Extinction rate of a population with infection, infection at distance 2, gap filling and death by crowding

Each site of an infinite chain is empty (0) or holds a particle (1). Strings of adjacent sites change as follows, with * for any site, which stays as it is:
1 → 0 at rate 1
10 → 11 and 01 → 11 at rate 2 each
1*0 → 1*1 and 0*1 → 1*1 at rate 2 each
101 → 111 at rate 0.5
111 → 101 at rate 1
Bound the gap α above the empty state: the supremum of the rates at which the mean particle number decays exponentially from every finite start.

Bounds are rounded outwards (lower ones down, upper ones up).

Let [w] count the occurrences of a pattern w, with * for any site, and let a prime denote the expected rate of change. Empty sites can be eliminated, as in [10] = [1] − [11]. Then
[1]′ = 7[1] − 4[11] − 3.5[1*1] − 1.5[111]
[11]′ = 4[1] − 2[11] + 5[1*1] − 11[111] + 4[1**1] − 2[1*11] − 2[11*1]

Lower bounds. These equations need not close. It is enough to find a combination F, at least a multiple of the particle number, with F′ ≤ −γF in every finite configuration; then α ≥ γ.
- F = [1] has F′ = 7[1] − 4[11] − 3.5[1*1] − 1.5[111]. On the configurations 1, 11, 101, 111, 1001, 1011, 1101, 1111, −F′/F is −7.00, −5.00, −5.25, −2.67, −7.00, −4.50, −4.50, −1.50. In general −F′ + 7F = 4[11] + 3.5[101] + 5[111] ≥ 0, which does not show decay.
- F = 4[1] − 3[11] = [1] + 3[01] has F′ = 16[1] − 10[11] − 29[1*1] + 27[111] − 12[1**1] + 6[1*11] + 6[11*1]. On the configurations 1, 11, 101, 111, 1001, 1011, 1101, 1111, −F′/F is −4.00, −4.40, −0.38, −4.33, −2.50, −0.33, −0.33, −4.29. In general −F′ + 4.4F = 30.6[101] + 0.4[111] + 1.6[0010] + 12[1001] + 4.4[1011] + 6[1101] ≥ 0, which does not show decay.

Upper bounds. Ending the process once its particles span more than 3 sites only speeds the decay. The shapes 1, 11, 101, 111 then have the generator G = [[−9,4,4,0], [2,−14,0,8], [2,0,−14.5,4.5], [0,2,2,−16]]. The vector f = (36, 14, 11, 5) has −Gf = (224, 84, 65, 30) ≤ 6.23f, so α ≤ 6.23. Widths 2, 4, 6, 9, 12 with f optimized give 7.73, 5.49, 4.61, 3.99, 3.69 (the last in 4 s).

An F with F′ ≥ −γF likewise gives α ≤ γ. Linear programs over the patterns up to each length, verified in integers, give:
length | α ≥ | α ≤ | seconds
1 | fails (≈ −7.0) | 2.00 | 0.2
2 | fails (≈ −4.4) | 0.442 | 0.2
3 | fails (≈ −1.5) | 0.104 | 0.2
4 | fails (≈ −0.80) | 0.0355 | 0.3
5 | fails (≈ −0.44) | 0.0122 | 0.4
6 | fails (≈ −0.26) | 0.00467 | 0.8
8 | fails (≈ −0.099) | 0.000730 | 12

So α ≤ 0.000730, and none of these lower bounds is positive.